A correlation in the repulsive lattice gas on the Union Jack lattice

The infinite Union Jack lattice has sites A and B in each cell (x,y). The bonds are A–A(1,0), A–A(0,1), A–B, A–B(−1,0), A–B(0,−1), A–B(−1,−1) and their translates, where a bare letter means cell 0. Each site holds n = 0 or 1 particles. The Boltzmann weight has a factor (2/3)^(nᵢnⱼ) for each bond. Bound ⟨nᵢnⱼ⟩ on sites A and A(1,0), averaged over the lattice's symmetries, in any periodic Gibbs state.

Bounds are rounded outwards (lower ones down, upper ones up), and the gaps between them come from the printed numbers.

Averaging over lattice symmetries keeps a state Gibbs. In a Gibbs state any finite set of free sites has Boltzmann probabilities given its boundary (the Dobrushin–Lanford–Ruelle equations), but the boundary's distribution is unknown. So any quantity's average lies between its least and greatest conditional mean, and terms that average to zero by symmetry may be added to it first. The tables give these conditional means, with one boundary state for each distinct row of means, and in each ⟨X⟩ is the wanted average.

Let site 0 = A be free, with the boundary 1 = A(1,0), 2 = A(−1,0), 3 = A(0,1), 4 = A(0,−1), 5 = B, 6 = B(−1,0), 7 = B(0,−1), 8 = B(−1,−1). Take X = (n₀n₁ + n₀n₂ + n₀n₃ + n₀n₄)/4, Y = n₀ and V = (n₁ + n₂ + n₃ + n₄)/4. By symmetry ⟨Y⟩ = ⟨V⟩.
boundary | odds 0:1 | X | Y | V | X + (1/29)(Y − V) | X + (2/13)(Y − V)
00000000 | 1:1 | 0 | 1/2 | 0 | 0.017 | 0.077
00000001 | 3:2 | 0 | 2/5 | 0 | 0.014 | 0.062
00000011 | 9:4 | 0 | 4/13 | 0 | 0.011 | 0.047
00000111 | 27:8 | 0 | 8/35 | 0 | 0.008 | 0.035
00001111 | 81:16 | 0 | 16/97 | 0 | 0.006 | 0.025
00010000 | 3:2 | 1/10 | 2/5 | 1/4 | 0.105 | 0.123
00010001 | 9:4 | 1/13 | 4/13 | 1/4 | 0.079 | 0.086
00010011 | 27:8 | 2/35 | 8/35 | 1/4 | 0.056 | 0.054
00010111 | 81:16 | 4/97 | 16/97 | 1/4 | 0.038 | 0.028
00011111 | 243:32 | 8/275 | 32/275 | 1/4 | 0.024 | 0.009
00110000 | 9:4 | 2/13 | 4/13 | 1/2 | 0.147 | 21/169
00110001 | 27:8 | 4/35 | 8/35 | 1/2 | 0.105 | 0.073
00110011 | 81:16 | 8/97 | 16/97 | 1/2 | 0.071 | 0.031
00110111 | 243:32 | 16/275 | 32/275 | 1/2 | 0.045 | −0.001
00111111 | 729:64 | 32/793 | 64/793 | 1/2 | 0.026 | −0.024
01110000 | 27:8 | 6/35 | 8/35 | 3/4 | 0.153 | 0.091
01110001 | 81:16 | 12/97 | 16/97 | 3/4 | 0.104 | 0.034
01110011 | 243:32 | 24/275 | 32/275 | 3/4 | 0.065 | −0.010
01110111 | 729:64 | 48/793 | 64/793 | 3/4 | 0.037 | −0.042
01111111 | 2187:128 | 96/2315 | 0.055 | 3/4 | 0.018 | −0.065
11110000 | 81:16 | 16/97 | 16/97 | 1 | 0.136 | 0.036
11110001 | 243:32 | 32/275 | 32/275 | 1 | 0.086 | −0.020
11110011 | 729:64 | 64/793 | 64/793 | 1 | 0.049 | −0.061
11110111 | 2187:128 | 0.0553 | 0.0553 | 1 | 0.023 | −0.090
11111111 | 6561:256 | 0.037553 | 0.037553 | 1 | 0.00437 | −0.111
X + (1/29)(Y − V) is least at 11111111, so ⟨X⟩ ≥ 0.0043. X + (2/13)(Y − V) is greatest at 00110000, so ⟨X⟩ ≤ 21/169.

Using every such identity gives a linear program for the boundary states' probabilities. Each row below adds one set of free sites, which replaces any that it contains. Gaps are relative to |⟨nᵢnⱼ⟩|, which is 0.0581 at the last row's midpoint.
region added | unknowns | ⟨nᵢnⱼ⟩ ≥ | ⟨nᵢnⱼ⟩ ≤ | gap | time
each single site | 57 | 0.033 | 0.075 | 72% | 0.02 s
B(−1,−1), A | 144 | 0.047 | 0.064 | 29% | 0.04 s
A, A(0,1) | 1,248 | 0.0553 | 0.0608 | 9.5% | 2 s
B(−1,−1), A, B | 1,188 | 0.0553 | 0.0607 | 9.3% | 1 s
B(−1,−1), B(−1,0), A | 1,332 | 0.0554 | 0.0607 | 9.1% | 3 s
B(−1,−1), B(0,−1), B(−1,0), A | 1,248 | 0.0554 | 0.0607 | 9.1% | 2 s
B(−1,−1), B(0,−1), B(−1,0), A, B | 1,155 | 0.0554 | 0.0607 | 9.1% | 1 s
B(−1,−1), B(−1,0), A, B, B(−1,1), A(0,1) | 579 | 0.0574 | 0.0588 | 2.4% | 2 s
B(−1,−1), B(0,−1), B(−1,0), A, B, B(−1,1), A(0,1) | 1,024 | 0.0574 | 0.0588 | 2.4% | 19 s
B(−1,−1), B(0,−1), B(−1,0), A, B, B(−1,1), A(0,1), B(0,1) | 288 | 0.0574 | 0.0588 | 2.4% | 2 s

In row 2, the range is [0.000, 0.292] from one region and its own symmetries alone, [0.015, 0.104] with identities between single sites and [0.046, 0.066] with those between pairs. With the weight (2/3)^(nᵢnⱼ) changed to w^(nᵢnⱼ), row 2 gives [0.006, 0.014] at w = 1/3, [0.018, 0.031] at w = 1/2, [0.095, 0.111] at w = 4/5 and [0.138, 0.151] at w = 7/8.